Second-order bounds on the dipole moment μ_z of cyanogen chloride

Cyanogen chloride, ClCN, is linear, in the order Cl–C–N along z. It has Cl–C = 1.64 Å and C–N = 1.16 Å. Ĥ is the Coulomb Hamiltonian of 16 electrons (14 more are frozen) in 11 orbitals: 6σ² 7σ² 8σ² 2π⁴ 9σ² 3π⁴ of Hartree–Fock (RHF) in cc-pVDZ, and the lowest 3 of the 4 virtual combinations closest to the STO-3G space. Its rounded integrals define a finite-basis problem, not the continuum one. Energies are in Eh, with totals counted from E(RHF) = −551.789 Eh. The Fock levels are 6σ −1.273 (37% on N), 7σ −1.196 (51% on Cl), 8σ −0.752 (64% on Cl), 2π −0.596 (61% on Cl), 9σ −0.585 (88% on N), 3π −0.465 (42% on N), 10σ 0.271 (49% on C) and 4π 0.288 (51% on C). Percentages are uncertified weights of orbitals on atoms and, below, of vectors in excitations i → a of the RHF determinant (only the largest are listed).

ψ is the lowest of 2377 ¹A₁ states (in C₂v), and A is the dipole moment μ_z, Σqz over all charges q, about the centre of nuclear charge (in D). Operators are projected on these states. Enclose ⟨A⟩ in ψ with a width quadratic in the error of the trial states φ: Ritz vectors in the Hartree–Fock determinant's Krylov spaces. A sharp floor under the second level may be used. Bounds are rounded outwards. Widths are taken from the printed bounds; other table entries, intermediate steps and diagnostics use unrounded values.

As exceptions, shares of the width and ratios quoted in the text come from the printed numbers. The bound s on the sine of φ's angle to ψ is rounded up.

The one-electron matrix of A has the rounded eigenvalues −10.54, −8.71 (×2), −6.2, −3.15 (×2), −1.7, 2.55, 4.67 (×2), 7.04, and the frozen electrons add 23.34. Filling the unrounded ones from either end with 8 pairs gives A₋ = −55.9 ≤ A ≤ A₊ = 32.8. The second ¹A₁ level (88% 3π → 4π), rounded down, is β = 0.271. A verified Cholesky factorization of Ĥ − β plus a rank-one term proves that only ψ lies below it (this step needs the whole matrix, and is not timed below). Let E and a be the means in φ, r = (Ĥ − E)φ, σ = ‖r‖ and f = (A − a)φ. By Temple and Eckart, the sine of φ's angle to ψ is at most s = σ/√(σ² + (β − E)²).

For x ⊥ φ, subtracting [Ĥ, |x⟩⟨φ| − |φ⟩⟨x|] from A leaves ⟨A⟩ unchanged since ψ is an eigenstate (the hypervirial theorem). In φ, the mean becomes a′ = a − 2⟨r, x⟩ and the spread ρ = ‖f − Kx‖, where K is Ĥ − E projected off φ. Splitting ψ along and across φ then puts ⟨A⟩ between a′ ∓ 2sρ + s²(A∓ − a′ ∓ 2σ‖x‖), and solving Kx ≈ f removes the term linear in s.

Krylov 6 has E = −0.1170 and σ = 0.02242, so s = 0.02242/√(0.02242² + 0.3880²) ≈ 0.0577. It has a = −2.725, ‖f‖ = 6.636 and ⟨r, f⟩ = −0.00405. On f, K has mean 0.69573 and root mean square 0.71079, so the best multiple is x = (0.69573/0.71079²) f = 1.38 f, with ρ = 6.636×√(1 − (0.69573/0.71079)²) ≈ 1.36. With x minimizing ρ among m vectors f, Kf, …:
m | ms | ρ | ‖x‖ | a′ | 2sρ | lower | upper
0 | – | 6.64 | 0 | −2.725 | 0.765 | −3.7 | −1.8
1 | 80 | 1.36 | 9.14 | −2.714 | 0.157 | −3.05 | −2.43
2 | 150 | 0.807 | 9.43 | −2.717 | 0.0931 | −2.99 | −2.50
4 | 240 | 0.317 | 9.67 | −2.713 | 0.0366 | −2.93 | −2.55
8 | 380 | 0.0536 | 9.75 | −2.712 | 0.00619 | −2.90 | −2.58
16 | 590 | 0.000661 | 9.76 | −2.712 | 7.62×10⁻⁵ | −2.90 | −2.59
32 | 1000 | 1.61×10⁻⁷ | 9.76 | −2.712 | 1.86×10⁻⁸ | −2.90 | −2.59

At m = 8 the bounds are −2.712 − 0.00619 − 0.00333×(53.19 + 0.44) and −2.712 + 0.00619 + 0.00333×(35.51 + 0.44). The two terms in ρ are then 3.9% of the width, against 81% at m = 0. The last x is 53% 3π → 4π, 20% 8σ → 10σ and 14% 9σ → 10σ, and its largest contributions to a′ − a are 0.034 (9σ → 10σ), −0.019 (3π → 4π) and −0.0070 (8σ → 10σ).

Diagonalization gives −2.7118, from which these errors are counted. Each row uses the first m within 15% of its best width, and the last column divides its width by 0.141, the distance from RHF's −2.853 to the uncertified true −2.712 (A₋ or A₊ marks a bound no better than that):
φ | dimension | σ | s | error of a | of the last a′ | width at m = 0 | m used | lower | upper | relative width
RHF | 1 | 0.416 | 0.839 | −0.14 | −0.020 | 87 | 0 | −54 | A₊ | 620
Krylov 2 | 2 | 0.168 | 0.411 | −0.072 | −0.015 | 27 | 2 | −14 | 5 | 130
Krylov 4 | 4 | 0.0458 | 0.118 | −0.031 | −0.0035 | 4.5 | 4 | −3.6 | −2.1 | 11
Krylov 6 | 6 | 0.0224 | 0.0577 | −0.013 | −0.00062 | 1.9 | 8 | −2.90 | −2.58 | 2.3
Krylov 8 | 8 | 0.00883 | 0.0228 | −0.0044 | −7.7×10⁻⁵ | 0.66 | 8 | −2.742 | −2.691 | 0.36
Krylov 12 | 12 | 0.00193 | 0.00497 | 0.00011 | −8.8×10⁻⁶ | 0.14 | 16 | −2.7132 | −2.7109 | 0.016

For RHF the commutator gains less than 15%. From Krylov 2 to Krylov 12, s falls 83-fold, the plain width 190-fold and the corrected one 8300-fold. The RHF value, −2.85344, is first excluded by Krylov 8, and Krylov 12 proves that correlation in this space raises ⟨A⟩ by 0.1402 to 0.1426 D. ⟨A⟩ is negative, as Krylov 4 is the first to prove, so that the N end is the negative one. Of the uncertified shift, 0.141, changes of occupation (chiefly 8σ −0.020, 2π −0.040, 3π −0.093, 10σ +0.033 and 4π +0.139) supply −0.448. The other 0.589 is off-diagonal, A_pq times the density matrix, with its largest terms from 2π–3π (4×4.97×0.0264 ≈ 0.52), 9σ–10σ (2×1.96×0.0390 ≈ 0.15) and 3π–4π (4×3.24×(−0.00726) ≈ −0.094).

Changing C–N from 1.16 Å, with new orbitals, Krylov 12 gives:
C–N | RHF | range | s | m | ρ | a′ | lower | upper
1.00 Å | −2.51 | [−53.8, 30.9] | 0.0032 | 16 | 0.00089 | −2.49200 | −2.49252 | −2.49167
1.40 Å | −3.31 | [−59.8, 34.9] | 0.012 | 16 | 0.0033 | −2.807 | −2.815 | −2.801
1.60 Å | −3.71 | [−64, 35.5] | 0.043 | 16 | 0.0091 | −2.74 | −2.85 | −2.66
1.90 Å | −4.59 | [−70, 38] | 0.24 | 8 | 0.56 | −2.8 | −7.0 | −0.2

So ⟨A⟩ falls at each step up to 1.40 Å.